Rydberg blockade on a 17-site patch of the triangular lattice, at detuning Δ = 3

17 atoms sit on a triangular grid of spacing 1 (dots are empty):
 .   .   .   1   .   .
   .   .   2   3   4
 5   6   7   8   9  10
  11  12  13  14  15
 .   .   .  16  17   .
A radius of 1.3 blockades 34 pairs. No such pair may be doubly excited. In units of half the Rabi frequency, H = −Σ σˣᵢ − Δk on the allowed configurations, where k counts excited atoms and Δ = 3. Bound the lowest energy E₀.

Bounds, including those on Hψ/ψ, ⟨k⟩ and the cliques' levels, are rounded outwards (lower ones down, upper ones up). Widths come from the printed bounds.

Keeping the blockade only inside the cliques {1,2,3}, {4,9,10}, {5,6,11}, {7,12,13}, {8}, {14,16,17}, {15} enlarges the space, which can only lower the energy. Each clique is then a superatom whose drive grows as √size, with lowest level −(3 + √(9 + 4×3))/2 > −3.792 and −(3 + √(9 + 4×1))/2 > −3.303, so E₀ ≥ −5×3.792 − 2×3.303 = −25.566.

Off-diagonal elements are ≤ 0, so E₀ ≥ min Hψ/ψ for any ψ > 0 (Barta). The N(k) configurations with k excitations leave at most F(k) atoms free to be excited. Take ψ = 1.5ᵏ. Then Hψ/ψ (last column) is lowest for an excited set that leaves the most free:
k | N | such a set | its free atoms | F | −k/1.5 − 3k − 1.5F ≥
0 | 1 | {} | {1…17} | 17 | −25.5
1 | 17 | {1} | {4…17} | 14 | −24.67
2 | 102 | {1,4} | {5,6,7,8,11…17} | 11 | −23.84
3 | 268 | {1,4,5} | {7,8,12…17} | 8 | −23
4 | 307 | {1,4,15,16} | {5,6,7,8,11,12} | 6 | −23.67
5 | 131 | {1,4,8,15,16} | {5,6,11,12} | 4 | −24.34
6 | 15 | {1,4,5,8,12,15} | {16} | 1 | −23.5
7 | 1 | {1,4,5,8,12,15,16} | {} | 0 | −25.67
So this ψ gives E₀ ≥ −25.67. From above, ψ = 7.4ᵏ weights the rows by N×54.76ᵏ, mostly k = 5 (3.3%), k = 6 (20.8%) and k = 7 (75.8%). The unrounded weights give ⟨k⟩ ≥ 6.7218, so E₀ ≤ −(3 + 2/7.4)⟨k⟩ ≤ −21.98.

Now let ψ be any function of k. Barta gives E₀ ≥ −24.17 if every ratio r(k) = ψ(k+1)/ψ(k) has F(k)r(k) ≤ 24.17 − 3k − k/r(k−1). Rounding each down:
  r(0) = 24.17/17 → 1.421
  r(1) = (24.17 − 3 − 1/1.421)/14 → 1.461
  r(2) = (24.17 − 6 − 2/1.461)/11 → 1.527
  r(3) = (24.17 − 9 − 3/1.527)/8 → 1.65
  r(4) = (24.17 − 12 − 4/1.65)/6 → 1.624
  r(5) = (24.17 − 15 − 5/1.624)/4 → 1.522
  r(6) = (24.17 − 18 − 6/1.522)/1 → 2.227
and finally 24.17 − 21 − 7/2.227 ≈ 0.027 ≥ 0. This is a tridiagonal eigenproblem with squared off-diagonals (k+1)F(k) = 17, 28, 33, 32, 30, 24, 7. Rayleigh's upper bound replaces F(k) by its mean (k+1)N(k+1)/N(k), giving 17, 2²×102/17 ≈ 24.0, 3²×268/102 ≈ 23.6, 4²×307/268 ≈ 18.3, 5²×131/307 ≈ 10.7, 6²×15/131 ≈ 4.12, 7²×1/15 ≈ 3.27.

Barta's and Rayleigh's bounds, each optimized separately, with parameters counted after symmetry and widths relative to the 2.1325 that driving provably gains below −21:
  ψ(k), from the two tridiagonal eigenvalues (7 parameters): [−24.1615, −21.9968], 102%
  a factor per excited atom (17 parameters): [−23.7235, −23.1318], 28%
  × a function of k (23 parameters): [−23.2541, −23.1320], 5.7%
  × a factor per free atom (38 parameters, 0.6 s): [−23.1366, −23.1325], 0.19%
  × pair factors at distance 2 in the blockade graph (71 parameters, 3 s): [−23.1340, −23.1325], 0.070%
  eigenvector (all 842 configurations): [−23.1326, −23.1325]

Eigenvectors also give E₀ ≥ −21.5447 at Δ = 2.75 and −24.7409 at 3.25. By concavity in Δ, the ground state's ⟨k⟩ lies between 4(23.1325 − 21.5447) = 6.3512 and 4(24.7409 − 23.1325) = 6.4336. So a measurement finds the one maximum independent set with probability ≥ ⟨k⟩ − 6 ≥ 0.3512 (numerically 0.53).